Cutting planes from counting electrons and coupling spins: 7 electrons in 7 orbitals of NiCl₂⁻ with its Ni–Cl2 and Ni–Cl3 bonds stretched to 2.45 Å

NiCl₂⁻, linear at the metal, with its Ni–Cl2 and Ni–Cl3 bonds stretched from 2.13 to 2.45 Å. It lies along z. We keep 7 electrons in 7 localized ROHF/def2-SVP orbitals of the doublet, and freeze the other 56. Filled in the mean field: 1 = pz(Cl2), 2 = px(Cl2), 3 = py(Cl2). Half filled: 4 = dxz(Ni). Empty: 5 = outer σ(Ni–Cl2), 6 = outer dxz(Cl2), 7 = outer dyz(Cl2). Outer orbitals lie beyond the valence shells.

H = Σ h_pq E_pq + ½ Σ (pq|rs)(E_pq E_rs − δ_qr E_ps), where E_pq = a_p†a_q + b_p†b_q, and a and b annihilate up and down electrons. Our bounds are for this finite model, defined by these rounded integrals, with h_pq = h_qp, (pq|rs) = (qp|rs) = (rs|pq) and all others zero. Repulsion integrals under 2 were replaced by their mean field. All energies are in millihartree.
h11 = −2687, h22 = −2688, h33 = −2687, h44 = −1694, h55 = −1533, h66 = −1800, h77 = −1803, h15 = −33, h24 = 21, h26 = −30, h37 = −27, h46 = 45
(11|11) = 484, (11|22) = 443, (11|33) = 444, (11|44) = 250, (11|55) = 351, (11|66) = 488, (11|77) = 491, (22|22) = 515, (22|33) = 459, (22|44) = 212, (22|55) = 327, (22|66) = 503, (22|77) = 462, (33|33) = 517, (33|44) = 211, (33|55) = 327, (33|66) = 460, (33|77) = 507, (44|44) = 997, (44|55) = 294, (44|66) = 239, (44|77) = 237, (55|55) = 296, (55|66) = 349, (55|77) = 350, (66|66) = 548, (66|77) = 498, (77|77) = 555
(12|12) = 27, (13|13) = 27, (14|14) = 2, (15|15) = 64, (16|16) = 78, (17|17) = 79, (23|23) = 29, (25|25) = 20, (26|26) = 84, (27|27) = 12, (35|35) = 20, (36|36) = 12, (37|37) = 84, (45|45) = 6, (46|46) = 3, (56|56) = 11, (57|57) = 11, (67|67) = 27
(11|15) = 17, (11|24) = −6, (11|26) = 12, (11|37) = 12, (11|46) = −9, (22|15) = 21, (22|24) = −12, (22|26) = 16, (22|37) = 13, (22|46) = −9, (33|15) = 21, (33|24) = −10, (33|26) = 14, (33|37) = 16, (33|46) = −8, (44|15) = −66, (44|24) = 23, (44|26) = −33, (44|37) = −34, (44|46) = 36, (55|15) = −4, (55|46) = −3, (66|15) = 28, (66|24) = −10, (66|26) = 25, (66|37) = 20, (66|46) = −10, (77|15) = 28, (77|24) = −9, (77|26) = 20, (77|37) = 25, (77|46) = −9
(12|16) = 4, (12|25) = 2, (12|45) = −2, (12|56) = 8, (13|17) = 5, (13|35) = 2, (13|57) = 8, (14|16) = −4, (14|45) = −2, (15|24) = −5, (15|26) = 45, (15|37) = 45, (15|46) = −2, (16|25) = −14, (16|45) = 5, (16|56) = 11, (17|35) = −15, (17|57) = 11, (23|67) = 22, (24|26) = −4, (24|37) = −3, (25|56) = −2, (26|37) = 60, (26|46) = −3, (27|36) = 12, (27|67) = 3, (35|57) = −2, (36|67) = 3, (37|46) = −2, (45|56) = −2

How far can a lower bound on the energy E of the lowest doublet be raised by linear inequalities that can be derived by hand, with no new matrix conditions? The variational 2-RDM (two-electron reduced density matrix) lower bound, or bootstrap, is a semidefinite program. Its unknowns are the one- and two-body moments (expectation values), and it minimizes ⟨H⟩ under conditions that the true state meets. The moments that it finds, the minimizer, need not be those of any state. They can be taken real, and averaged over spin rotations and the changes of orbitals' signs that leave H unchanged. For an open shell, averaging over rotations makes the program smaller but the bound weaker. We start with the sum rules ⟨N⟩ = 7, ⟨E_pq N⟩ = 7⟨E_pq⟩ and ⟨S²⟩ = ¾, and with ⟨O†O⟩ ≥ 0 for every O that removes two electrons (the P condition), adds two (Q) or moves one (G). At each step we try several further conditions, and keep the cheapest that gains at least three quarters as much as the best.

For orbital 1, say, n1 = E11, m1 = 2 − n1, q1 = n1 − 1, S1 is its spin, and z1, s1 and d1 project on zero, single and double occupation. A configuration lists the number of electrons in each orbital. The upper bound comes from a trial state, here the lowest doublet eigenvector, at −9771.754. Its main configurations, with their weights rounded down, are 2221000 98.4%, 1211101 0.27%, 1121110 0.27%, 2111011 0.20%, 0221200 0.16%, 2021020 0.13%. Numbers are computed in floating point unless they are called proved. Proved bounds are rounded outwards. Unproved energies and gains can be off by 1 in their last digit, as we round them so that they add up. Working uses the printed numbers, an expectation value given without working uses the unrounded moments, and a 0 may be a small number rounded.

Step 1. P, Q and G give −9776.383, which leaves a gap of 4.629. We show a few of the moments, rounded, in units of 10⁻⁴. We mostly pick ones that differ a lot from the trial state's, or that a test below depends on.
moment | meaning | trial state | minimizer
m1 | holes in pz(Cl2) | 143 | 137
q4 | excess electrons in dxz(Ni) | 0 | 5
z1 | pz(Cl2) empty | 43 | 50
m1q4 | holes in pz(Cl2) times excess electrons in dxz(Ni) | 0 | −25
S1·S4 | spin correlation of pz(Cl2) and dxz(Ni) | 0 | −28
S3·S4 | spin correlation of py(Cl2) and dxz(Ni) | 0 | 24
E51E73 | electrons from pz(Cl2) to outer σ(Ni–Cl2) and from py(Cl2) to outer dyz(Cl2) | −1029 | −1234
Against the trial state, the minimizer changes the terms of H that move no electrons by +4.62. Among the others, it saves most on moving two electrons from pz(Cl2) and py(Cl2) to outer σ(Ni–Cl2) and outer dyz(Cl2) (−2.31), then two electrons from pz(Cl2) and px(Cl2) to outer σ(Ni–Cl2) and outer dxz(Cl2) (−1.97), then a pair from pz(Cl2) to outer dyz(Cl2) (−1.54).

To find the numbered tests, we scan thousands of simple inequalities at the minimizer, and pick a few that it breaks, favouring short ones with a large estimated gain. For contrast, we sometimes add one that it meets.

(1) An orbital that is empty or doubly occupied acts as a spin ½ (Anderson's pseudospin), which adding a pair flips. W = ¼[(n1 − 1)(n4 − 1) + (E14² + E41²)] is a product of the pseudospins of pz(Cl2) and dxz(Ni). It is ¼ or −¾ if neither is singly occupied, and otherwise 0. So W ≤ ¼(1 − s4).
⟨¼(1 − s4) − W⟩ = ⟨¼ − ¼ q4 − ¼ s4 + ¼ m1q4 − ½ E41²⟩ = 2500 − ¼(5) − ¼(9995) + ¼(−25) − ½(0) = −6.25, which is impossible. The trial state gives 0.2.

(2) An odd number of electrons in outer σ(Ni–Cl2) leaves a net spin. With Y = n5 − 1 and T = 2 S1 + S5, Y + 2Tz is odd, so its square is at least 1, and averaging over rotations gives 3Y² + 4T² ≥ 3.
⟨Y²⟩ = ⟨1 − n5 + 2 d5⟩ = 10000 − 136 + 2(17) = 9898
⟨T²⟩ = ⟨3 s1 + ¾ s5 + 4 S1·S5⟩ = 3(36) + ¾(102) + 4(−43) = 12.5
⟨3Y² + 4T² − 3⟩ = 3(9898) + 4(12.5) − 30000 = −256, which is impossible. The trial state gives 53. Mixing in 256/309 ≈ 83% of the trial state would repair it, so alone it can close at most that much of the gap.

(3) The spin of pz(Cl2) can't pair fully with outer σ(Ni–Cl2) and outer dyz(Cl2) at once. They have spin j ≤ 1, and its product with a spin ½ is at least −(j + 1)/2. So S1·(S5 + S7) ≥ −s1.
⟨s1 + S1·S5 + S1·S7⟩ = 36 + (−43) + (−13) = −20, which is impossible. The trial state gives 10.9. So alone it can close at most 20/30.9 ≈ 65% of the gap.

A condition's cost is its number of Lagrange multipliers: one for an equation or inequality, and r(r + 1)/2 for each spin block with r rows, which makes 3724 for P, Q and G. Its gain is the rise in the bound when we add it and solve again.
condition | cost | gain
(1) alone | 1 | 0.089
(2) alone | 1 | 0.173
(3) alone | 1 | 0.209
(1), (2) and (3) | 3 | 0.339
(1) for every choice of orbitals | 42 | 0.132
(2) for every choice of orbitals | 42 | 0.423
(3) for every choice of orbitals | 105 | 0.598
We keep (3) for every choice of orbitals, and the gap falls to 4.031.

Step 2.
moment | meaning | trial state | minimizer
d6 | outer dxz(Cl2) doubly occupied | 28 | 35
m1q4 | holes in pz(Cl2) times excess electrons in dxz(Ni) | 0 | −27
q4n5 | excess electrons in dxz(Ni) times electrons in outer σ(Ni–Cl2) | 0 | −29
S4·S7 | spin correlation of dxz(Ni) and outer dyz(Cl2) | 0 | 25
E51E73 | electrons from pz(Cl2) to outer σ(Ni–Cl2) and from py(Cl2) to outer dyz(Cl2) | −1029 | −1218

(4) W = 2 S2·S6 + S1·S6 vanishes unless outer dxz(Cl2) has an unpaired electron. If only orbital 2 has one too, W ≥ −3/2, and if only 1 has, W ≥ −¾. If both have, W is ¾ in the quartet and −¾ ± ½√3 in the doublets. So, rounding down, W ≥ −(13/8) s6.
⟨(13/8) s6 + 2 S2·S6 + S1·S6⟩ = (13/8)(41) + 2(−33) + (−8) ≈ −7.4, which is impossible. The trial state gives 6.3. So alone it can close at most 7.4/13.7 ≈ 54% of the gap.

(5) An odd number of electrons in outer σ(Ni–Cl2) leaves a net spin. With Y = 2 q4 + n5 − 1 and T = 2 S1 + S5, Y + 2Tz is odd, so 3Y² + 4T² ≥ 3.
⟨Y²⟩ = ⟨5 − 4 q4 − n5 − 4 s4 + 2 d5 + 4 q4n5⟩ = 50000 − 4(7) − 133 − 4(9993) + 2(24) + 4(−29) = 9799
⟨T²⟩ = ⟨3 s1 + ¾ s5 + 4 S1·S5⟩ = 3(49) + ¾(86) + 4(−42) = 43.5
⟨3Y² + 4T² − 3⟩ = 3(9799) + 4(43.5) − 30000 = −429, which is impossible. The trial state gives 60.

(6) W = ¼[(n1 − 1)(n4 − 1) − (E14² + E41²)] is a product of the pseudospins of pz(Cl2) and dxz(Ni). It is ¼ or −¾ if neither is singly occupied, and otherwise 0. So W ≤ ¼(1 − s4).
⟨¼(1 − s4) − W⟩ = ⟨¼ − ¼ q4 − ¼ s4 + ¼ m1q4 + ½ E41²⟩ = 2500 − ¼(7) − ¼(9993) + ¼(−27) + ½(0) = −6.75, which is impossible. The trial state gives 0.2.

(7) Let T = S2 + S4 + S6, the spin of px(Cl2), dxz(Ni) and outer dxz(Cl2), and X = s4 − s2 − s6. If just 4 is singly occupied, X = 1 and a spin is left over, so T² ≥ ¾. Otherwise X ≤ 0. So T² ≥ ¾X.
⟨T² − ¾X⟩ = ⟨(3/2) s2 + (3/2) s6 + 2 S2·S4 + 2 S2·S6 + 2 S4·S6⟩ = (3/2)(53) + (3/2)(41) + 2(−15) + 2(−33) + 2(−8) = 29, so it holds. The trial state gives 79.

condition | cost | gain
(4) alone | 1 | 0.124
(5) alone | 1 | 0.311
(6) alone | 1 | 0.128
(2) alone | 1 | 0.080
(6) for every choice of orbitals | 42 | 0.129
(2) for every choice of orbitals | 42 | 0.085
(7) for every choice of orbitals | 105 | 0.000
(4) for every choice of orbitals | 210 | 0.341
(5) for every choice of orbitals | 210 | 0.312
We keep (5) alone, and the gap falls to 3.720.

Step 3.
moment | meaning | trial state | minimizer
d6 | outer dxz(Cl2) doubly occupied | 28 | 34
S3·S4 | spin correlation of py(Cl2) and dxz(Ni) | 0 | 23
S3·S6 | spin correlation of py(Cl2) and outer dxz(Cl2) | 4 | 14
S4·S7 | spin correlation of dxz(Ni) and outer dyz(Cl2) | 0 | 27
E72E63 | electrons from px(Cl2) to outer dyz(Cl2) and from py(Cl2) to outer dxz(Cl2) | 234 | −138

(8) Let F be the part of H on dxz(Ni) and outer dyz(Cl2), with the mean field of electrons outside (2 in orbital 1, 2 in orbital 2, 2 in orbital 3), which makes h44 = −350, h77 = 942 and h47 = 0.
Diagonalizing it for each number of electrons and spin that can occur there, and rounding down to eighths, shows that F is at least: (0, 0) 0, (1, ½) −350, (2, 0) 297, (2, 1) 829, (3, ½) 1713, (4, 0) 3684.
With X = n4 + n7 − 1 and T = S4 + S7, it follows that F ≥ L = −862 − 267 X + 594 X² + 682 T². This is a subsystem constraint.
As plain numbers, the minimizer has ⟨F⟩ = −334.95, ⟨X⟩ = 0.0111, ⟨X²⟩ = 0.0186 and ⟨T²⟩ = 0.7584, so ⟨F − L⟩ = −334.95 + 862 + 267(0.0111) − 594(0.0186) − 682(0.7584) ≈ 1.74, so it holds. The trial state gives 5.13.

(9) W = S2·S6 − S3·S6 vanishes unless outer dxz(Cl2) has an unpaired electron. If only orbital 2 has one too, W ≥ −¾, and if only 3 has, W ≥ −¼. If both have, W is 0 in the quartet and ±½√3 in the doublets. So, rounding down, W ≥ −⅞ s6.
⟨⅞ s6 + S2·S6 − S3·S6⟩ = ⅞(43) + (−33) − 14 ≈ −9.4, which is impossible. The trial state gives 5.4. So alone it can close at most 9.4/14.8 ≈ 64% of the gap.

(10) An odd number of electrons in dxz(Ni) leaves a net spin. With Y = q4 and T = 2 S3 − S4 + 2 S7, Y + 2Tz is odd, so 3Y² + 4T² ≥ 3.
⟨Y²⟩ = ⟨1 − s4⟩ = 10000 − 9998 = 2
⟨T²⟩ = ⟨3 s3 + ¾ s4 + 3 s7 − 4 S3·S4 + 8 S3·S7 − 4 S4·S7⟩ = 3(55) + ¾(9998) + 3(44) − 4(23) + 8(−34) − 4(27) = 7323.5
⟨3Y² + 4T² − 3⟩ = 3(2) + 4(7323.5) − 30000 = −700, which is impossible. The trial state gives 97.

(11) The spin of dxz(Ni) can couple to outer dyz(Cl2) only while that holds one electron, and S4·S7 is −¾ in a singlet and ¼ in a triplet. So S4·S7 ≤ ¼ s7.
⟨¼ s7 − S4·S7⟩ = ¼(44) − 27 = −16, which is impossible. The trial state gives 12.1. So alone it can close at most 16/28.1 ≈ 57% of the gap.

A triangle inequality says that the probabilities of an occupation pattern on three spin orbitals and of its opposite have a nonnegative sum.
condition | cost | gain
(9) alone | 1 | 0.107
(10) alone | 1 | 0.024
(11) alone | 1 | 0.008
(11) for every choice of orbitals | 42 | 0.084
(6) for every choice of orbitals | 42 | 0.000
(10) for every choice of orbitals | 105 | 0.024
(9) for every choice of orbitals | 210 | 0.336
(4) for every choice of orbitals | 210 | 0.191
all triangle inequalities | 728 | 0.187
The last addition has cut the gain of (6) for every choice of orbitals from 0.129 to 0.000. We keep (9) for every choice of orbitals, and the gap falls to 3.384.

Step 4. The unit is now 10⁻⁵.
moment | meaning | trial state | minimizer
m2n6 | holes in px(Cl2) times electrons in outer dxz(Cl2) | 1058 | 1563
q4n5 | excess electrons in dxz(Ni) times electrons in outer σ(Ni–Cl2) | 1 | −91
S3·S4 | spin correlation of py(Cl2) and dxz(Ni) | 0 | 206
S4·S6 | spin correlation of dxz(Ni) and outer dxz(Cl2) | 0 | −164
E71E53 | electrons from pz(Cl2) to outer dyz(Cl2) and from py(Cl2) to outer σ(Ni–Cl2) | 7342 | 9918
Against the trial state, the minimizer changes the terms of H that move no electrons by +3.38. Among the others, it saves most on moving two electrons from pz(Cl2) and py(Cl2) to outer σ(Ni–Cl2) and outer dyz(Cl2) (−1.94), then two electrons from pz(Cl2) and px(Cl2) to outer σ(Ni–Cl2) and outer dxz(Cl2) (−1.88), then two electrons from px(Cl2) and py(Cl2) to outer dxz(Cl2) and outer dyz(Cl2) (−1.77).

(12) W = ¼[(n4 − 1)(n5 − 1) + (E45² + E54²)] is a product of the pseudospins of dxz(Ni) and outer σ(Ni–Cl2). It is ¼ or −¾ if neither is singly occupied, and otherwise 0. So W ≥ −¾(1 − s4).
⟨¾(1 − s4) + W⟩ = ⟨¾ − ¼ q4 − ¾ s4 + ¼ q4n5 + ½ E54²⟩ = 75000 − ¼(21) − ¾(99974) + ¼(−91) + ½(−12) = −14.5, which is impossible. The trial state gives 5.6. So alone it can close at most 14.5/20.1 ≈ 72% of the gap.

(13) An odd number of electrons in pz(Cl2), px(Cl2) and outer dxz(Cl2) leaves a net spin. With Y = m1 + m2 + 2 q4 − n6 − 1 and T = S1 + S2 + S6, Y + 2Tz is odd, so 3Y² + 4T² ≥ 3.
⟨Y²⟩ = ⟨5 − m1 − m2 − 4 q4 + 3 n6 + 2 z1 + 2 z2 − 4 s4 + 2 d6 + 2 m1m2 + 4 m1q4 − 2 m1n6 + 4 m2q4 − 2 m2n6 − 4 q4n6⟩ = 500000 − 1442 − 1046 − 4(21) + 3(1089) + 2(445) + 2(230) − 4(99974) + 2(303) + 2(822) + 4(−69) − 2(1069) + 4(−19) − 2(1563) − 4(−21) = 98867
⟨T²⟩ = ⟨¾ s1 + ¾ s2 + ¾ s6 + 2 S1·S2 + 2 S1·S6 + 2 S2·S6⟩ = ¾(552) + ¾(585) + ¾(484) + 2(134) + 2(−164) + 2(−320) ≈ 516
⟨3Y² + 4T² − 3⟩ = 3(98867) + 4(516) − 300000 = −1335, which is impossible. The trial state gives 379. So alone it can close at most 1335/1714 ≈ 78% of the gap.

condition | cost | gain
(12) alone | 1 | 0.006
(13) alone | 1 | 0.047
(12) and (13) | 2 | 0.047
(12) for every choice of orbitals | 42 | 0.006
(4) for every choice of orbitals | 210 | 0.014
all triangle inequalities | 728 | 0.194
We keep all triangle inequalities, and the gap falls to 3.190.

One more scan finds no promising inequality that differs much from the earlier tests, so we stop.

Erdahl's T1 condition is ⟨O†O + OO†⟩ ≥ 0 for any sum O of products of three annihilators. The three-body terms cancel. T2 is like T1, but for products of a creator followed by two annihilators. T2′ extends T2 by letting each of its two squares add its own single annihilators, on any of the same orbitals, to O.
These four additions cost 1044, and close 31% of the gap. Leaving out each addition in turn would lose 0.000, 0.000, 0.343 and 0.194. So (3) for every choice of orbitals, for one, could now be dropped. For comparison, P, Q and G would leave 0.764 with all of T1 at a cost of 6958, or 0.029 with all of T2′ at a cost of 74781. On top of all of T2′, our inequalities would add next to nothing.

For the member of the multiplet with Sz = S, which S₊ annihilates, instead of the average over rotations, P, Q and G alone would cost 10675 and leave an energy gap of 3.802.

For the conditions that we kept, the Lagrange multipliers write H as a constant plus terms with nonnegative expectation values (a sum-of-squares certificate, too long to print). Rounding them and the trial state, checking in exact arithmetic and rounding the result outwards proves −9774.945 ≤ E ≤ −9771.754.
Evaluating the certificate in the trial state shows where the remaining gap is, rounded so as to add up: 0.924 in P, 0.272 in Q, 1.235 in G, 0.395 in (9) for every choice of orbitals and 0.364 in all triangle inequalities. The other conditions have under 0.001 each.